29 + 7 unequal charges on the sphere S³ with the Gaussian core exp(−3r²)

36 classical particles lie on the unit sphere in ℝ⁴: 29 of kind A with charge q = 1 and 7 of kind B with charge q = 3. A pair at chord distance r has the energy qq′ times exp(−3r²). Enclose the lowest total energy E₀.

Bounds are rounded outwards (lower ones down, upper ones up). Unless stated otherwise, gaps come from the printed bounds.

With t = x·y = 1 − r²/2, two unit charges have f(t) = exp(6t − 6). The zonal polynomials of S³ are P₁ = t, P₂ = (4t² − 1)/3, P₃ = 2t³ − t, P₄ = (16t⁴ − 12t² + 1)/5, … By the addition theorem, Σ_ij z_i z_j P_k(t_ij) ≥ 0 for any weights z.

First take z = q. Then any h = Σ c_k P_k ≤ f with c₁, c₂, … ≥ 0 gives E₀ ≥ [2500c₀ − 92h(1)]/2, as Σq = 50 and Σq² = 92. That is the Delsarte–Yudin problem for M = 625/23 ≈ 27.174 equal particles. If their low multipoles vanished, a particle's partners would have Σ t^j = M⟨t^j⟩ − 1, with the uniform average ⟨t^j⟩, that is −1, 5.7935, −1, 2.3967, −1, 1.123, … The best h of degree m touches f at the nodes t of their Gauss or Radau rule, with weights w, and proves 46 Σ w f. The table uses the unrounded t and w.
m | t (w) | f(t) | lower bound
1 | −0.038 (26.17) | 0.001971 | 2.3
2 | −1 (5.03), 0.190 (21.15) | 6.144×10⁻⁶, 0.007770 | 7.5
3 | −0.537 (12.27), 0.402 (13.91) | 9.855×10⁻⁵, 0.02769 | 17.76
4 | −1 (1.62), −0.351 (13.37), 0.475 (11.18) | 6.144×10⁻⁶, 0.0003024, 0.04294 | 22.26
5 | −0.778 (4.7), −0.190 (11.88), 0.513 (9.59) | 2.333×10⁻⁵, 0.0007908, 0.05371 | 24.13

A single h touches f at the same t for all pairs, whatever their charges. Instead give pairs of the kinds a and b their own h_ab = c_ab + Σ G_k[a, b] P_k ≤ f. If the matrices G_k are positive semidefinite, each multipole term T_k = ½ Σ_ij q_i q_j G_k[a_i, a_j] P_k(t_ij) is nonnegative, and E is a constant plus Σ_pairs qq′(f − h_ab) + Σ T_k. A certificate of degree 4, checked in interval arithmetic, is
h_AA = 0.03496 + 0.1181 P₁ + 0.1523 P₂ + 0.1324 P₃ + 0.0632 P₄
h_AB = 0.03119 + 0.0941 P₁ + 0.1173 P₂ + 0.0891 P₃ + 0.0347 P₄
h_BB = 0.0262 + 0.075 P₁ + 0.0904 P₂ + 0.0607 P₃ + 0.0191 P₄
The G_k pass an exact positivity test, with determinants 2.7×10⁻⁶, 8.6×10⁻⁶, 9.8×10⁻⁵, 3.0×10⁻⁶. The constant is qq′c_ab for each pair, less ½q² Σ_k G_k[a, a] for each particle:
E₀ ≥ 406 × 0.03496 + 609 × 0.03119 + 189 × 0.0262 − 14.5 × 0.466 − 31.5 × 0.2452 = 23.65947.

Semidefinite programs give the best certificates. The middle columns are the dual optimum's nearest shell with at least 0.05 partners, as t (partners), and are uncertified.
degree | A around A | A around B | B around B | lower bound | seconds
1 | −0.009 (28) | −0.044 (29) | −0.079 (6) | 2.4 | 0.05
2 | 0.234 (23.01) | 0.181 (22.49) | 0.128 (5.34) | 7.7 | 0.08
4 | 0.567 (11.72) | 0.446 (11.11) | 0.351 (3.88) | 23.72 | 0.1
5 | 0.644 (8.47) | 0.463 (10.73) | 0.363 (3.51) | 26.46 | 0.1
7 | 0.654 (8.43) | 0.495 (6.75) | 0.393 (4.84) | 27.185 | 0.3
12 | 0.656 (8.33) | 0.497 (6.7) | 0.392 (4.84) | 27.206 | 0.6
20 | 0.656 (8.32) | 0.497 (6.7) | 0.392 (4.84) | 27.207 | 0.8

The best of 800 numerical descents has its nearest pairs in these ranges (up to four in a row).
pairs | t (partners) | energy of all such pairs
A around A | 0.76 to −0.98 (28) | 14.159
A around B | 0.56 to 0.37 (10.29), 0.27 (0.14), 0.13 to −0.35 (12.14), −0.41 to −0.82 (6.29) | 11.214
B around B | 0.41 to 0.38 (2.57), −0.28 to −0.31 (1.71), −0.49 to −0.51 (0.86), −0.89 to −0.91 (0.86) | 2.179
So 27.207 ≤ E₀ ≤ 27.552. Relative to the upper bound, the gap is 12% with a single h of degree 5, and with matrices 91% at degree 1, 72% at 2, 14% at 4, 4.0% at 5, 1.3% at 7, 1.3% at 12 and 1.3% at 20.

From unrounded values, the last gap comes from f − h on AB pairs (19%), f − h on AA pairs (18%), f − h on BB pairs (17%), T₇ (12%) and other terms, each no larger (34% in all). In the degree-20 certificate, the top eigenvectors of G₁, G₂, …, times the charges, weight a B 2.31, 2.16, 1.89, 1.43, 0.72, −0.26, −1.38 times as much as an A, against the charge ratio 3.